Classical Heisenberg spins on the spinel cation lattice, with J₁, J₂, J₃, J₄ and J₅

The infinite spinel cation lattice has sites (1,1,−3), (3,−1,−1) of type A and (0,0,0), (2,2,0), (2,0,2), (0,2,2) of type B, repeated with periods (4,4,0), (4,0,4) and (0,4,4), with metric R² = x² + y² + z². Each site has a classical unit vector S in three dimensions, and H = Σ J Sᵢ·Sⱼ, counting each pair once, with couplings labelled by symmetry class.

class | R² | example | pairs per site
1 | 8 | (0,0,0) to (2,2,0), B–B | 2
2 | 11 | (−3,1,1) to (0,0,0), A–B | 4
3 | 12 | (−1,3,−1) to (−3,1,1), A–A | 2/3
4 | 24 | (0,0,0) to (4,−2,2), B–B | 4
5 | 27 | (5,1,1) to (0,0,0), A–B | 4

Bound the ground-state energy per site, E₀, for (J₁, J₂, J₃, J₄, J₅) = (10, 8, 6, 1, 2), (6, 1, 3, 2, −1), (4, 3, 2, 2, −4) and (12, 4, 4, −5, 2).

Decimal bounds are rounded outwards (lower ones down, upper ones up). Gaps come from the printed bounds.

The Luttinger–Tisza method relaxes |S| = 1 on every site to ⟨|S|²⟩ = 1 on average. The energy is then a quadratic form in Fourier modes, so E₀ ≥ min λ(k), where λ is the lowest eigenvalue of Λ = ½ Σ J e^(ik·r), summed over the separations r from one sublattice to another. Here k·r = ux + vy + wz, and the sublattices are those of (1,1,−3), (3,−1,−1), (0,0,0), (0,2,2), (2,0,2) and (2,2,0). The nonzero upper entries are
Λ₁₂ = 2J₃(cos 2u cos 2v cos 2w + i sin 2u sin 2v sin 2w)
Λ₁₃ = (1/2)J₂(e^(i(3u−v−w)) + e^(i(−u+3v−w)) + e^(i(−u−v+3w))) + (1/2)J₅(e^(i(−u−v−5w)) + e^(i(−u−5v−w)) + e^(i(−5u−v−w)))
Λ₁₄ = (1/2)J₂(e^(i(3u+v+w)) + e^(i(−u+v−3w)) + e^(i(−u−3v+w))) + (1/2)J₅(e^(i(−u+5v+w)) + e^(i(−u+v+5w)) + e^(i(−5u+v+w)))
Λ₁₅ = (1/2)J₂(e^(i(u+3v+w)) + e^(i(u−v−3w)) + e^(i(−3u−v+w))) + (1/2)J₅(e^(i(5u−v+w)) + e^(i(u−v+5w)) + e^(i(u−5v+w)))
Λ₁₆ = (1/2)J₂(e^(i(u+v+3w)) + e^(i(u−3v−w)) + e^(i(−3u+v−w))) + (1/2)J₅(e^(i(5u+v−w)) + e^(i(u+5v−w)) + e^(i(u+v−5w)))
Λ₂₃ = (1/2)J₂(e^(i(u+v−3w)) + e^(i(u−3v+w)) + e^(i(−3u+v+w))) + (1/2)J₅(e^(i(5u+v+w)) + e^(i(u+5v+w)) + e^(i(u+v+5w)))
Λ₂₄ = (1/2)J₂(e^(i(u+3v−w)) + e^(i(u−v+3w)) + e^(i(−3u−v−w))) + (1/2)J₅(e^(i(5u−v−w)) + e^(i(u−v−5w)) + e^(i(u−5v−w)))
Λ₂₅ = (1/2)J₂(e^(i(3u+v−w)) + e^(i(−u+v+3w)) + e^(i(−u−3v−w))) + (1/2)J₅(e^(i(−u+5v−w)) + e^(i(−u+v−5w)) + e^(i(−5u+v−w)))
Λ₂₆ = (1/2)J₂(e^(i(3u−v+w)) + e^(i(−u+3v+w)) + e^(i(−u−v−3w))) + (1/2)J₅(e^(i(−u−v+5w)) + e^(i(−u−5v+w)) + e^(i(−5u−v+w)))
Λ₃₄ = J₁ cos(2v+2w) + J₄(cos(4u+2v−2w) + cos(4u−2v+2w))
Λ₃₅ = J₁ cos(2u+2w) + J₄(cos(2u+4v−2w) + cos(2u−4v−2w))
Λ₃₆ = J₁ cos(2u+2v) + J₄(cos(2u−2v+4w) + cos(2u−2v−4w))
Λ₄₅ = J₁ cos(2u−2v) + J₄(cos(2u+2v+4w) + cos(2u+2v−4w))
Λ₄₆ = J₁ cos(2u−2w) + J₄(cos(2u+4v+2w) + cos(2u−4v+2w))
Λ₅₆ = J₁ cos(2v−2w) + J₄(cos(4u+2v+2w) + cos(4u−2v−2w))

Symmetric points of the zone, with some exact eigenvalues, are:
k₁ = (0°, 0°, 0°): −J₁ − 2J₄ (×3), −2J₃, and two more
k₂ = (45°, 0°, 0°): 2J₄ − J₁ (×2), and four more
k₃ = (45°, 22.5°, 0°): J₁ − 2J₄ (×2), and four more
k₄ = (22.5°, 22.5°, 22.5°): −J₁ (×2), and four more

For (10, 8, 6, 1, 2), in terms of each class's mean C = ⟨Sᵢ·Sⱼ⟩, the energy per site is E = 20C₁ + 32C₂ + 4C₃ + 4C₄ + 8C₅ ≥ −68. A squared sum of the spins a, b, c, … of a cluster is never negative, and averaging it over the cluster's symmetry images constrains these means. Brackets give the classes of its pairs. Elaborate squares can do better than simple ones, but are listed only where they match the best bound from λ.
On the 5-site cluster a (0,0,0), b (2,2,0), c (−3,1,1), d (2,0,2), e (0,2,2) [ab, ad, ae, bd, be, de in class 1; ac, ce in 2; bc, cd in 5], ⟨|a + b + 2c + d + e|²⟩ = 8 + 12C₁ + 8C₂ + 8C₅, so L₁ = 2 + 3C₁ + 2C₂ + 2C₅ ≥ 0.
On the 5-site cluster a (3,−1,−1), b (0,0,0), c (2,2,0), d (1,−3,1), e (2,0,2) [bc, be, ce in 1; ab, ac, ae, bd, de in 2; ad in 3; cd in 5], L₂ = ⟨|a + b + c + d + e|²⟩ = 5 + 6C₁ + 10C₂ + 2C₃ + 2C₅ ≥ 0.
On a (−2,0,−2), b (−1,3,−1), c (0,0,0), d (2,2,0), e (−3,1,1), f (0,2,2) [ac, cd, cf, df in 1; ab, ae, bc, bd, bf, ce, ef in 2; be in 3; ad, af in 4; de in 5], ⟨|a + b + c + d + e + f|²⟩ = 6 + 8C₁ + 14C₂ + 2C₃ + 4C₄ + 2C₅, so L₃ = 3 + 4C₁ + 7C₂ + C₃ + 2C₄ + C₅ ≥ 0.
On the tetrahedron a (0,0,0), b (2,2,0), c (−3,1,1), d (−2,4,2) [ab in 1; ac, cd in 2; ad, bd in 4; bc in 5], L₄ = ⟨|a + b + 2c + d|²⟩ = 7 + 2C₁ + 8C₂ + 4C₄ + 4C₅ ≥ 0. So E + 18 = L₁ + (7/4)L₂ + (3/2)L₃ + (1/4)L₄ + (1 − C₃) ≥ 0.
In floating point, λ = −20.0908, −8, −11.2111, −10.0767 at the symmetric points. The least found is −20.0908, at k₁. That is weaker than the bound so far. The eigenvector at (0°, 0°, 0°) would need |S|² = (1.908, 1.908, 0.546, 0.546, 0.546, 0.546) on the sublattices.
Lyons and Kaplan fix ⟨|S|²⟩ on each type of site, so a shift of Λ’s diagonal that sums to zero costs unit spins nothing. Adding 9 on A and −9/2 on B lifts the least λ to −33/2, at k₁. A grid of N steps along each reciprocal period misses at most B(2π/N)²/8, where B sums bounds on Λ's second derivatives in those phases. With B = 747/16, the grid N = 8192 (refined only where needed, in interval arithmetic) has the least λ = −33/2, and so proves E₀ ≥ −16.5001, in 3 s.
Coplanar spins at azimuth k·r + φ on the site at r (one φ for each sublattice), with k = (0°, 0°, 0°), φ = (0°, 0°, 180°, 180°, 104.5°, −104.5°), all at polar angle 90° (as whenever none is given), have C = (0.18782, −0.62519, 1, 0.18782, −0.62519) and E ≤ −16.4999. So −16.5001 ≤ E₀ ≤ −16.4999. Relative to the size of the upper bound, the gaps were 312% (bonds), 9.1% (squares) and 0.0012% (Lyons–Kaplan, all from the grid and rounding).

For (6, 1, 3, 2, −1), E = 12C₁ + 4C₂ + 2C₃ + 8C₄ − 4C₅ ≥ −30.
On the tetrahedron a (−2,−2,0), b (0,0,0), c (2,0,2), d (0,2,2) [ab, bc, bd, cd in 1; ac, ad in 4], ⟨|a + b + c + d|²⟩ = 4 + 8C₁ + 4C₄, so L₅ = 1 + 2C₁ + C₄ ≥ 0.
On a (−4,2,−2), b (−1,3,−1), c (0,0,0), d (−3,1,1), e (−2,4,2) [ab, ad, bc, be, cd, de in 2; bd in 3; ac, ae, ce in 4], L₆ = ⟨|a + b + c + d + e|²⟩ = 5 + 12C₂ + 2C₃ + 6C₄ ≥ 0.
On (3,−1,−1), (0,0,0), (5,1,1) [ab in 2; ac in 3; bc in 5], ⟨|a − b + 2c|²⟩ = 6 − 2C₂ + 4C₃ − 4C₅, so L₇ = 3 − C₂ + 2C₃ − 2C₅ ≥ 0.
On (−4,2,−2), (0,0,0), (−2,4,2) [all pairs in class 4], ⟨|a + b + c|²⟩ = 3 + 6C₄, so L₈ = 1 + 2C₄ ≥ 0.
On (0,0,0), (5,1,1), (0,2,2) [ac in 1; ab, bc in 5], L₉ = ⟨|a − b + c|²⟩ = 3 + 2C₁ − 4C₅ ≥ 0. So E + 295/26 = (69/13)L₅ + (5/13)L₆ + (8/13)L₇ + (5/26)L₈ + (9/13)L₉ ≥ 0.
Here λ = −10, −2, −3.2361, −6 at the symmetric points. The least found is −10.4481, at k = (12.5°, 0°, 0°). With B = 945/32, the grids N = 8, 64, 8192 have the least λ = −10.4356, −10.4480, −10.4481, and so prove E₀ ≥ −12.8, −10.484, −10.4482, in 3 s. The eigenvector there would need |S|² = (0.46, 0.46, 1.27, 1.27, 1.27, 1.27) on the sublattices.
Adding −32/19 on A and 16/19 on B lifts the least λ to −10.1931, at k = (13.7°, 0°, 0°). With B = 945/32, the grid N = 8192 has the least λ = −10.1931, and so proves E₀ ≥ −10.1932, in 3 s.
Coplanar spins with k = (13.8°, 0°, 0°), φ = (0°, 180°, 90°, 90°, −90°, −90°) have C = (−0.25747, −0.06141, −0.88620, −0.40056, 0.47022) and E ≤ −10.1930. So −10.1932 ≤ E₀ ≤ −10.1930. The gaps were 194% (bonds), 11% (squares), 2.5% (Luttinger–Tisza) and 0.0020% (Lyons–Kaplan, all from the grid and rounding).

For (4, 3, 2, 2, −4), E = 8C₁ + 12C₂ + (4/3)C₃ + 8C₄ − 16C₅ ≥ −136/3.
On the tetrahedron a (−4,2,−2), b (0,0,0), c (−3,1,1), d (−2,4,2) [ac, bc, cd in 2; ab, ad, bd in 4], ⟨|a + b + c + d|²⟩ = 4 + 6C₂ + 6C₄, so L₁₀ = 2 + 3C₂ + 3C₄ ≥ 0. So E + 18 = (2/3)L₆ + 4L₉ + (4/3)L₁₀ ≥ 0.
Here λ = −8, −1, −7, −13.8829 at the symmetric points. The least found is −16.8155, at k = (13.6°, 13.6°, 13.6°). With B = 2943/64, the grids N = 8, 64, 8192 have the least λ = −16.4572, −16.8120, −16.8155, and so prove E₀ ≥ −20.1, −16.868, −16.8156, in 5 s. The eigenvector there would need |S|² = (1.37, 1.37, 2.48, 0.26, 0.26, 0.26) on the sublattices.
Adding 233/50 on A and −233/100 on B lifts the least λ to −16.3943, at k = (13.2°, 13.2°, 13.2°). With B = 2943/64, the grid N = 8192 has the least λ = −16.3943, and so proves E₀ ≥ −16.3944, in 6 s. The eigenvector there would need |S|² = (0.9995, 0.9995, 3.0461, 0.3183, 0.3183, 0.3183) on the sublattices.
Coplanar spins with k = (19.7°, 0°, 0°), φ = (0°, 180°, 90°, 90°, −90°, −90°) have C = (−0.181822, −0.061291, −0.772734, −0.450411, 0.554402) and E ≤ −15.6941. So −16.3944 ≤ E₀ ≤ −15.6941. The gaps were 189% (bonds), 15% (squares), 7.1% (Luttinger–Tisza) and 4.5% (Lyons–Kaplan).

For (12, 4, 4, −5, 2), E = 24C₁ + 16C₂ + (8/3)C₃ − 20C₄ + 8C₅ ≥ −212/3.
On the sites of L₁, L₁₁ = ⟨|a + b + c + d + e|²⟩ = 5 + 12C₁ + 4C₂ + 4C₅ ≥ 0.
On a (0,−2,−2), b (6,−2,0), c (0,0,0), d (2,2,0), e (4,−2,2), f (2,0,2) [ac, be, cd, cf, df, ef in 1; ad, af, bf, ce, de in 4; ae, bd in a further class 6′, with R² = 32; ab, bc in a further class 7, with R² = 40], ⟨|c + d + f − a − b − e|²⟩ = 6 + 4C₁ − 10C₄, so L₁₂ = 3 + 2C₁ − 5C₄ ≥ 0.
On a (3,−1,−1), b (0,0,0), c (2,2,0), d (1,−3,1), e (4,−2,2) [bc in 1; ab, ac, ae, bd, de in 2; ad in 3; be, ce in 4; cd in 5], L₁₃ = ⟨|a + b + c + d − e|²⟩ = 5 + 2C₁ + 2C₂ + 2C₃ − 4C₄ + 2C₅ ≥ 0. So E + 1058/45 = (92/45)L₁ + L₂ + (14/45)L₁₁ + (56/15)L₁₂ + (1/3)L₁₃ ≥ 0.
Here λ = −18.4755, −22, −22.1803, −12 at the symmetric points. The least found is −23.7538, at k = (32.7°, 32.7°, 0°). That is weaker than the bound so far. The eigenvector there would need |S|² = (0.03, 0.03, 2.61, 0.36, 0.36, 2.61) on the sublattices.
Adding −130/19 on A and 65/19 on B lifts the least λ to −20.5006, at k = (32.6°, 32.6°, 0°). With B = 2043/32, the grid N = 8192 has the least λ = −20.5006, and so proves E₀ ≥ −20.5007, in 8 s. The eigenvector there would need |S|² = (0.08, 0.08, 2.56, 0.36, 0.36, 2.56) on the sublattices.
Coplanar spins with k = (23.6°, 44.8°, 0°), φ = (0°, 0°, 160.5°, 66.1°, −66.1°, −160.5°) have C = (−0.332882, −0.172081, 0.004743, 0.332869, 0.171296) and E ≤ −16.0168. Noncoplanar spins with k = (0°, 45°, −22.5°), φ = (0°, 0°, 67.5°, −67.5°, −157.5°, 157.5°) and polar angles (0°, 12°, 129°, 129°, 129°, 129°) have C = (0.194726, −0.649374, 0.978148, 0.597363, −0.595515) and E ≤ −19.8195. So −20.5007 ≤ E₀ ≤ −19.8195. The gaps were 257% (bonds), 19% (squares) and 3.4% (Lyons–Kaplan).